Ground-state bootstrap of a double well coupled to three harmonic modes

On the whole of ℝ⁴, with ħ = 1, H = ½(p_x² + p_y² + p_z² + p_w²) + V and
  V = 0.25(x² − 1)² + (y − x²/4)² + z² + 0.5x²z² + 0.5(w − x²/4)².
Bound the ground energy E₀ on both sides.

Bounds, including derived ones, are rounded outwards (lower ones down, upper ones up). Widths, growth factors and percentages come from the printed numbers, and keep two significant digits.

Expanded, V = 0.34375x⁴ + 0.5x²z² − 0.5x²y − 0.25x²w − 0.5x² + y² + z² + 0.5w² + 0.25. The ground state is invariant under z → −z and x → −x. The partial derivatives of V are
  V_x = 1.375x³ + xz² − xy − 0.5xw − x
  V_y = −0.5x² + 2y
  V_z = x²z + 2z
  V_w = −0.25x² + w
Stationarity, ⟨[H, O]⟩ = 0, gives
  O = xp_x: ⟨p_x²⟩ = 1.375⟨x⁴⟩ + ⟨x²z²⟩ − ⟨x²y⟩ − 0.5⟨x²w⟩ − ⟨x²⟩
  O = yp_y: ⟨p_y²⟩ = −0.5⟨x²y⟩ + 2⟨y²⟩
  O = zp_z: ⟨p_z²⟩ = ⟨x²z²⟩ + 2⟨z²⟩
  O = wp_w: ⟨p_w²⟩ = −0.25⟨x²w⟩ + ⟨w²⟩
  O = p_y: −0.5⟨x²⟩ + 2⟨y⟩ = 0
  O = p_w: −0.25⟨x²⟩ + ⟨w⟩ = 0
So E₀ = ⟨ε⟩, with ε = 1.03125x⁴ + 1.5x²z² − 1.25x²y − 0.625x²w − x² + 2y² + 2z² + w² + 0.25.

Every state has ⟨O†O⟩ ≥ 0, and the ground state also has ⟨O†[H, O]⟩ ≥ 0, as O cannot lower its energy. For O = ∂_x + W, with a polynomial W, these are ⟨P⟩ ≥ 0 and ⟨N⟩ ≥ 0, where
  P = xV_x + W² − W_x, N = ½V_xx − 2WV_x + 0.5|∇W|², and likewise in the other variables.

From below:
  O = ∂_x + 0.42x: P₁ = 1.375x⁴ + x²z² − x²y − 0.5x²w − 0.8236x² − 0.42
  O = ∂_y + 1.4y − 0.35x²: P₂ = 0.1225x⁴ − 1.48x²y + 3.96y² − 1.4
  O = ∂_z + 1.4z: P₃ = x²z² + 3.96z² − 1.4
  O = ∂_w + w − 0.25x²: P₄ = 0.0625x⁴ − 0.75x²w + 2w² − 1
  ε − 0.5P₁ − 0.5P₂ − 0.5P₃ − 0.5P₄ = 0.25125x⁴ + 0.5x²z² − 0.01x²y − 0.5882x² + 0.02y² + 0.02z² + 2.36
This equals 2 + 0.02z² + 0.5x²z² + vᵀGv, where the positive pivots of G's Gaussian elimination show that it is a sum of squares:
  v = (y, x², 1), G = [0.02, −0.005, 0; −0.005, 0.25125, −0.2941; 0, −0.2941, 0.36], pivots ≈ 0.020, 0.25, 0.014
Hence E₀ ≥ 2.

From above:
  O = ∂_x + 2.5x: N₅ = −6.875x⁴ − 5x²z² + 5x²y + 2.5x²w + 7.0625x² + 0.5z² − 0.5y − 0.25w + 2.625
  O = ∂_y + 1.4y + 0.04x²: N₆ = 0.04x⁴ + 1.24x²y + 0.0032x² − 5.6y² + 1.98
  O = ∂_z + 1.9z: N₇ = −3.8x²z² + 0.5x² − 7.6z² + 2.805
  O = ∂_w + w + 0.02x²: N₈ = 0.01x⁴ + 0.46x²w + 0.0008x² − 2w² + 1
  −ε − 0.167N₅ − 0.359N₆ − 0.275N₇ − 0.504N₈ − 0.022V_y − 0.008V_w = 0.097475x⁴ + 0.38x²z² − 0.03016x²y − 0.02434x²w − 0.3054895x² + 0.0104y² + 0.0065z² + 0.008w² + 0.0395y + 0.03375w − 2.67457
This equals −2.93 + 0.0065z² + 0.38x²z² + vᵀGv:
  v = (w, y, x², 1), G = [0.008, 0, −0.01217, 0.016875; 0, 0.0104, −0.01508, 0.01975; −0.01217, −0.01508, 0.097475, −0.15274475; 0.016875, 0.01975, −0.15274475, 0.25543], pivots ≈ 0.0080, 0.010, 0.057, 0.013
Hence E₀ ≤ 2.93.

Give weight 1 to x and z and weight 2 to y, w and each momentum. Both conditions, for all O up to a total weight, and stationarity, for products of two such O, form a semidefinite program in the moments. Its least and greatest ⟨H⟩ bound E₀, and its duals are checked exactly. The width between the bounds is relative to the zero-point energy, E₀ − min V ≈ 2.44.

constraints | free moments | lower | upper | width | seconds
⟨V⟩ with position moments only | 14 | 0 | none | — | 0.09
weight 2, without ⟨O†[H, O]⟩ ≥ 0 | 11 | 2.02 | none | — | 0.1
weight 2 (12 operators) | 11 | 2.02 | 2.91 | 0.36 | 0.2
weight 3 (28 operators) | 36 | 2.4347 | 2.500 | 0.027 | 0.3
weight 4 (72 operators) | 87 | 2.4397791 | 2.439818 | 1.6×10⁻⁵ | 3
weight 5 (144 operators) | 226 | 2.43978676 | 2.43978684 | 3.3×10⁻⁸ | 51

Trial states give E₀ ≤ 2.459 (Hartree product) and E₀ ≤ 2.4397886 (15 oscillator states a variable). The bootstrap's upper bound passes the first at weight 4.

With constraints left out at weight 4, each bound's distance from the opposite end of the best interval, [2.43978676, 2.43978684], grows by the factor in brackets:

restriction | lower | upper
no O above weight 2 mixes variables | 2.425 (×1900) | 2.501 (×2000)
no O above weight 2 mixes three variables | 2.4397769 (×1.3) | 2.439868 (×2.6)
⟨O†[H, O]⟩ ≥ 0 only to weight 3, stationarity kept | 2.4383 (×190) | 2.499 (×1900)
no O of weight 4 acts on x | 2.4358 (×520) | 2.492 (×1700)
no O of weight 4 acts on w | 2.439756 (×4.0) | 2.44023 (×14)

The same constraints bound other means. The further columns are uncertified.

mean of | certified at weight 4 | a loose optimum at weight 2, without ⟨O†[H, O]⟩ ≥ 0 | Hartree product state
y | [0.13861, 0.13864] | 0.29 | 0.13
w | [0.13861, 0.13864] | 0.29 | 0.13
x² | [0.55446, 0.55454] | 1.18 | 0.53
y² | [0.38081, 0.38082] | 0.44 | 0.37
z² | [0.31649, 0.31651] | 0.35 | 0.31
w² | [0.52529, 0.52530] | 0.59 | 0.52
x²y² | [0.23094, 0.23098] | not fixed | 0.20
z²w² | [0.16559, 0.16561] | not fixed | 0.16
yw | [0.02613, 0.02614] | 0.087 | 0.017

The variance of y is at least 0.361, so the dipole sum rule makes its polarizability at least 4 × 0.361² ≥ 0.521. A Gaussian with variances 0.48, 0.35, 0.32 and 0.5, centred at (0, 0.12, 0, 0.12), gives E₀ ≤ 2.4810, above the best upper bound by 1.7% of the zero-point energy. The harmonic approximation min V + ½Σω, with min V ≈ 0 and ω ≈ 0.88, 1.21, 1.73, 1.87, gives 2.845, which is provably too high.